Ising triangular tube, with J₁, J₂, J₃ and h

Each cell of an infinite triangular tube has spins a, b and c, each ±1. A prime marks a spin of the previous cell. The energy is the sum over cells of w = J₁(ab + bc + ac) + J₂(aa′ + bb′ + cc′) + J₃(aba′b′ + bcb′c′ + aca′c′) − h(a + b + c). Bound the least energy per cell, E₀, over all sequences, for (J₁, J₂, J₃, h) = (−2, 4, 3, 3), (1, 4, 1, 2) and (1, 1, 2, 3).

A sequence is a walk v → v′ on 8 states, the last cell, and w(x) is the cost of appending x. For any function u, u(v′) − u(v) telescopes, so E₀ ≥ min [w + u(v′) − u(v)] over all steps. Any cycle's mean cost is an upper bound, and the best u reaches the minimum mean cycle.

For (−2, 4, 3, 3), no step is cheaper than appending +++ to +−−, so E₀ ≥ −6 − 4 − 3 − 9 = −22. Let fₖ(v) = min [w + fₖ₋₁(v′)], with f₀ = 0, be the least cost of k steps from v.

v | w(+++) | w(++−) | w(+−+) | w(+−−) | w(−++) | w(−+−) | w(−−+) | w(−−−) | f₁ | f₂ | f₃ | f₄
+++ | 6 | 0 | 0 | −2 | 0 | −2 | −2 | 0 | −2 | −24 | −26 | −48
++− | −14 | 20 | −8 | 6 | −8 | 6 | 2 | −4 | −14 | −22 | −38 | −46
+−+ | −14 | −8 | 20 | 6 | −8 | 2 | 6 | −4 | −14 | −22 | −38 | −46
+−− | −22 | 0 | 0 | 26 | −4 | −2 | −2 | 4 | −22 | −24 | −46 | −48
−++ | −14 | −8 | −8 | 2 | 20 | 6 | 6 | −4 | −14 | −22 | −38 | −46
−+− | −22 | 0 | −4 | −2 | 0 | 26 | −2 | 4 | −22 | −24 | −46 | −48
−−+ | −22 | −4 | 0 | −2 | 0 | −2 | 26 | 4 | −22 | −24 | −46 | −48
−−− | −18 | −8 | −8 | 6 | −8 | 6 | 6 | 24 | −18 | −22 | −42 | −46

Cutting the walk into free pieces of k steps gives E₀ ≥ min fₖ/k = −22, −12, −46/3, −12. Karp's algorithm finds the cycle (+++ +−−), which gives E₀ ≤ −12, leaving gaps of 26%, 0, 8.8%, 0. Gaps are relative to the full range of the energy per cell, from the minimum to the maximum mean cycle, 38. Take u = min [fₖ + 12k] over k = 0 to 4. Then no excess Δ = w + u(v′) − u(v) + 12 is negative:

v | u | Δ(+++) | Δ(++−) | Δ(+−+) | Δ(+−−) | Δ(−++) | Δ(−+−) | Δ(−−+) | Δ(−−−)
+++ | 0 | 18 | 10 | 10 | 0 | 10 | 0 | 0 | 6
++− | −2 | 0 | 32 | 4 | 10 | 4 | 10 | 6 | 4
+−+ | −2 | 0 | 4 | 32 | 10 | 4 | 6 | 10 | 4
+−− | −10 | 0 | 20 | 20 | 38 | 16 | 10 | 10 | 20
−++ | −2 | 0 | 4 | 4 | 6 | 32 | 10 | 10 | 4
−+− | −10 | 0 | 20 | 16 | 10 | 20 | 38 | 10 | 20
−−+ | −10 | 0 | 16 | 20 | 10 | 20 | 10 | 38 | 20
−−− | −6 | 0 | 8 | 8 | 14 | 8 | 14 | 14 | 36

Δ vanishes along +−− → +++ → +−−, which repeats (+++ +−−), so E₀ = J₁ − J₂ − J₃ − h = −12. Other cycles, such as (+++ −+−) and (+++ −−+), have no excess either. In all, 6 steps on 4 states lie on such cycles. The largest eigenvalue of their adjacency matrix is the root 1.7321 of x² − 3, whose logarithm, 0.549, is the residual entropy per cell. Now vary h ≥ 0 alone. As E₀ is concave, certificates at the crossings and limits (not shown) prove the whole table.

a ground state | E₀ | range
(+++ +−−) | −9 − h | 0 ≤ h ≤ 8
(+++ ++−) | −1 − 2h | 8 ≤ h ≤ 16
(+++) | 15 − 3h | h ≥ 16

For (1, 4, 1, 2), no step is cheaper than appending −++ to +−−, so E₀ ≥ −1 − 12 + 3 − 2 = −12.

v | w(+++) | w(++−) | w(+−+) | w(+−−) | w(−++) | w(−+−) | w(−−+) | w(−−−) | f₁ | f₂ | f₃ | f₄
+++ | 12 | 0 | 0 | −4 | 0 | −4 | −4 | 0 | −4 | −16 | −24 | −36
++− | 0 | 12 | −8 | 4 | −8 | 4 | −8 | 4 | −8 | −20 | −28 | −40
+−+ | 0 | −8 | 12 | 4 | −8 | −8 | 4 | 4 | −8 | −20 | −28 | −40
+−− | −8 | 0 | 0 | 16 | −12 | −4 | −4 | 12 | −12 | −20 | −32 | −40
−++ | 0 | −8 | −8 | −8 | 12 | 4 | 4 | 4 | −8 | −20 | −28 | −40
−+− | −8 | 0 | −12 | −4 | 0 | 16 | −4 | 12 | −12 | −20 | −32 | −40
−−+ | −8 | −12 | 0 | −4 | 0 | −4 | 16 | 12 | −12 | −20 | −32 | −40
−−− | −12 | −8 | −8 | 4 | −8 | 4 | 4 | 24 | −12 | −16 | −28 | −36

So E₀ ≥ min fₖ/k = −12, −10, −32/3, −10. Karp's algorithm finds the cycle (++− −−+), which gives E₀ ≤ −10, leaving gaps of 5.9%, 0, 2.0%, 0. Gaps are relative to the full range, 34. Take u = min [fₖ + 10k] over k = 0 to 4. Then no excess Δ = w + u(v′) − u(v) + 10 is negative:

v | u | Δ(+++) | Δ(++−) | Δ(+−+) | Δ(+−−) | Δ(−++) | Δ(−+−) | Δ(−−+) | Δ(−−−)
+++ | 0 | 22 | 10 | 10 | 4 | 10 | 4 | 4 | 8
++− | 0 | 10 | 22 | 2 | 12 | 2 | 12 | 0 | 12
+−+ | 0 | 10 | 2 | 22 | 12 | 2 | 0 | 12 | 12
+−− | −2 | 4 | 12 | 12 | 26 | 0 | 6 | 6 | 22
−++ | 0 | 10 | 2 | 2 | 0 | 22 | 12 | 12 | 12
−+− | −2 | 4 | 12 | 0 | 6 | 12 | 26 | 6 | 22
−−+ | −2 | 4 | 0 | 12 | 6 | 12 | 6 | 26 | 22
−−− | −2 | 0 | 4 | 4 | 14 | 4 | 14 | 14 | 34

Δ vanishes along −−+ → ++− → −−+, which repeats (++− −−+), so E₀ = 3J₃ − J₁ − 3J₂ = −10. The only other such cycles, (+−+ −+−) and (+−− −++), share no state with it or each other, so there is no residual entropy. Now vary h ≥ 0 alone.

a ground state | E₀ | range
(++− −−+) | −10 | 0 ≤ h ≤ 4
(++− +−+) | −6 − h | 4 ≤ h ≤ 10
(+++ ++−) | 4 − 2h | 10 ≤ h ≤ 14
(+++) | 18 − 3h | h ≥ 14

For (1, 1, 2, 3), no step is cheaper than appending +++ to +−−, so E₀ ≥ 3 − 1 − 2 − 9 = −9.

v | w(+++) | w(++−) | w(+−+) | w(+−−) | w(−++) | w(−+−) | w(−−+) | w(−−−) | f₁ | f₂ | f₃ | f₄
+++ | 3 | −5 | −5 | −1 | −5 | −1 | −1 | 15 | −5 | −12 | −19 | −26
++− | −7 | 5 | −7 | 1 | −7 | 1 | 5 | 9 | −7 | −14 | −21 | −28
+−+ | −7 | −7 | 5 | 1 | −7 | 5 | 1 | 9 | −7 | −14 | −21 | −28
+−− | −9 | −5 | −5 | 11 | −1 | −1 | −1 | 11 | −9 | −14 | −21 | −28
−++ | −7 | −7 | −7 | 5 | 5 | 1 | 1 | 9 | −7 | −14 | −21 | −28
−+− | −9 | −5 | −1 | −1 | −5 | 11 | −1 | 11 | −9 | −14 | −21 | −28
−−+ | −9 | −1 | −5 | −1 | −5 | −1 | 11 | 11 | −9 | −14 | −21 | −28
−−− | −3 | −7 | −7 | 1 | −7 | 1 | 1 | 21 | −7 | −14 | −21 | −28

So E₀ ≥ min fₖ/k = −9, −7, −7, −7. Karp's algorithm finds the cycle (++− +−+), which gives E₀ ≤ −7, leaving gaps of 7.1%, 0, 0, 0. Gaps are relative to the full range, 28. Take u = min [fₖ + 7k] over k = 0 to 4. Then no excess Δ = w + u(v′) − u(v) + 7 is negative:

v | u | Δ(+++) | Δ(++−) | Δ(+−+) | Δ(+−−) | Δ(−++) | Δ(−+−) | Δ(−−+) | Δ(−−−)
+++ | 0 | 10 | 2 | 2 | 4 | 2 | 4 | 4 | 22
++− | 0 | 0 | 12 | 0 | 6 | 0 | 6 | 10 | 16
+−+ | 0 | 0 | 0 | 12 | 6 | 0 | 10 | 6 | 16
+−− | −2 | 0 | 4 | 4 | 18 | 8 | 6 | 6 | 20
−++ | 0 | 0 | 0 | 0 | 10 | 12 | 6 | 6 | 16
−+− | −2 | 0 | 4 | 8 | 6 | 4 | 18 | 6 | 20
−−+ | −2 | 0 | 8 | 4 | 6 | 4 | 6 | 18 | 20
−−− | 0 | 4 | 0 | 0 | 6 | 0 | 6 | 6 | 28

Δ vanishes along +−+ → ++− → +−+, which repeats (++− +−+), so E₀ = −J₁ − J₂ − J₃ − h = −7. Other cycles, such as (++− −++) and (+−+ −++), have no excess either. In all, 6 steps on 3 states lie on such cycles. The largest eigenvalue of their adjacency matrix is 2, whose logarithm, 0.693, is the residual entropy per cell. Now vary h ≥ 0 alone.

a ground state | E₀ | range
(++− +−+) | −4 − h | 0 ≤ h ≤ 4
(+++ ++−) | −2h | 4 ≤ h ≤ 12
(+++) | 12 − 3h | h ≥ 12